Temple and Lehmann bounds for a sum of two powers in the s wave

In the continuum in three dimensions, H = −∇² + V(r) (ħ = 1, mass ½), with V(r) = r² + 4r^(3/2). Bound the lowest level E with ℓ = 0, using N-term polynomials in r times r e^(−1.75r) or in r² times r e^(−r²) as reduced radial functions. Errors are relative to the kinetic energy.

Bounds are rounded outwards (lower ones down, upper ones up), and Temple's parameter ρ is rounded down. Errors and the gap come from the printed numbers.

Temple's bound, E ≥ ⟨H⟩ − σ²/(ρ − ⟨H⟩) with σ² = ⟨H²⟩ − ⟨H⟩², follows from (H − E)(H − ρ) ≥ 0. It needs a ρ above ⟨H⟩ and no higher than the rest of this sector's spectrum. Interval arithmetic shows V ≥ 54.353 − 0.00164836/sinh²(0.29r) − 53.810544 sech²(0.29r). That Pöschl–Teller potential, a constant plus α²s(s − 1)/sinh²(αr) − α²b(b + 1) sech²(αr) with α = 0.29, s = 0.98 and b = 24.8, adds −α²(b − s − 2n)² to that constant for n nodes. It therefore has its second level at 54.353 − (0.29·21.82)² ≈ 14.312, so take ρ = 14.3. For reference, node counting gives 6.78744929 < E < 6.78744930, with a kinetic energy near 3.02. The tables give the N-term Ritz upper bound, that state's variance and Temple bound, and Lehmann's lower bound. Brackets give errors from the middle of the node count's interval.

For u = r e^(−1.75r), Hu/u = 3.5/r − 3.0625 + 4r^(3/2) + r². ⟨1/r⟩ = 7/4 = 1.75, ⟨r^(3/2)⟩ = 15√14 √π/112 ≈ 0.888203 and ⟨r²⟩ = 48/49 ≈ 0.979592, so ⟨H⟩ ≈ 7.59490. The square is 12.25/r² − 21.4375/r + 9.37890625 + 28√r + 7r − 24.5r^(3/2) − 6.125r² + 16r³ + 8r^(7/2) + r⁴, so ⟨H²⟩ ≈ 75.03125 − 37.51563 + 9.37891 + 24.86968 + 6.00000 − 21.76097 − 6.00000 + 22.39067 + 14.35626 + 2.39900 ≈ 89.1492 and σ² ≈ 31.467. Temple subtracts 31.467/6.7051 ≈ 4.693.
With u normalized and ru added, the matrices of 1, H and H² are S ≈ [[1, 0.857143], [0.857143, 0.979592]], H ≈ [[7.5949, 6.84232], [6.84232, 10.5771]] and G ≈ [[89.1492, 58.6657], [58.6657, 160.807]]. From the unrounded entries, Ritz's equation is λ² − 25.6733λ + 136.853 ≈ 0. Lehmann's bound, the best Temple bound in the span, is the root below ρ of det(G − ρH − λ(H − ρS)), here λ² − 66.7628λ + 272.519 ≈ 0.
N | Ritz | its σ² | its Temple bound | Lehmann
1 | 7.60 (27%) | 31.47 | 2.90 (129%) | 2.90 (129%)
2 | 7.56 (26%) | 38.4 | 1.86 (163%) | 4.36 (80%)
3 | 7.08 (9.7%) | 8.83 | 5.85 (31%) | 6.47 (11%)
4 | 6.835 (1.6%) | 3.28 | 6.39 (13%) | 6.67 (3.9%)
6 | 6.812 (0.81%) | 2.63 | 6.46 (11%) | 6.738 (1.6%)
8 | 6.7889 (0.048%) | 0.2321 | 6.757 (1.0%) | 6.7802 (0.24%)
At N = 8 (60 ms), the Ritz state's innermost 1% of probability carries 56% of σ², and its outermost 1% carries 33%.

For u = r e^(−r²), Hu/u = 6 + 4r^(3/2) − 3r². ⟨r^(3/2)⟩ ≈ 0.760175134 and ⟨r²⟩ = 3/4 = 0.75, so ⟨H⟩ ≈ 6.79070054. The square is 36 + 48r^(3/2) − 36r² + 16r³ − 24r^(7/2) + 9r⁴, so ⟨H²⟩ ≈ 36.0000000 + 36.4884064 − 27.0000000 + 12.7661530 − 20.5247286 + 8.4375000 ≈ 46.167331 and σ² ≈ 0.053717. Temple subtracts 0.053717/7.5093 ≈ 0.007153.
Adding r²u gives S ≈ [[1, 0.75], [0.75, 0.9375]], H ≈ [[6.7907, 5.10829], [5.10829, 9.26191]] and G ≈ [[46.1673, 34.9837], [34.9837, 104.931]]. From the unrounded entries, Ritz's equation is λ² − 21.242014λ + 98.133921 ≈ 0. Lehmann's is λ² − 23.15177λ + 111.0377 ≈ 0.
N | Ritz | its σ² | its Temple bound | Lehmann
1 | 6.79071 (0.11%) | 0.0537 | 6.7835 (0.13%) | 6.7835 (0.13%)
2 | 6.79062 (0.10%) | 0.05274 | 6.7835 (0.13%) | 6.7838 (0.12%)
3 | 6.787756 (0.010%) | 0.00856 | 6.78661 (0.028%) | 6.78673 (0.024%)
4 | 6.787549 (0.0033%) | 0.00367 | 6.78706 (0.013%) | 6.78706 (0.013%)
6 | 6.787465 (0.00052%) | 0.000888 | 6.78734 (0.0036%) | 6.78734 (0.0036%)
8 | 6.7874536 (0.00014%) | 0.000336 | 6.787408 (0.0014%) | 6.787408 (0.0014%)
At N = 8 (70 ms), the Ritz state's innermost 1% of probability carries 33% of σ², and its outermost 1% carries 12%. The node count's ρ = 14.41 would take Lehmann's bound to 6.787410 (0.0013%).

With ρ = 14.3, the tables give at best 6.787408 ≤ E ≤ 6.7874536, a gap of 0.0015%.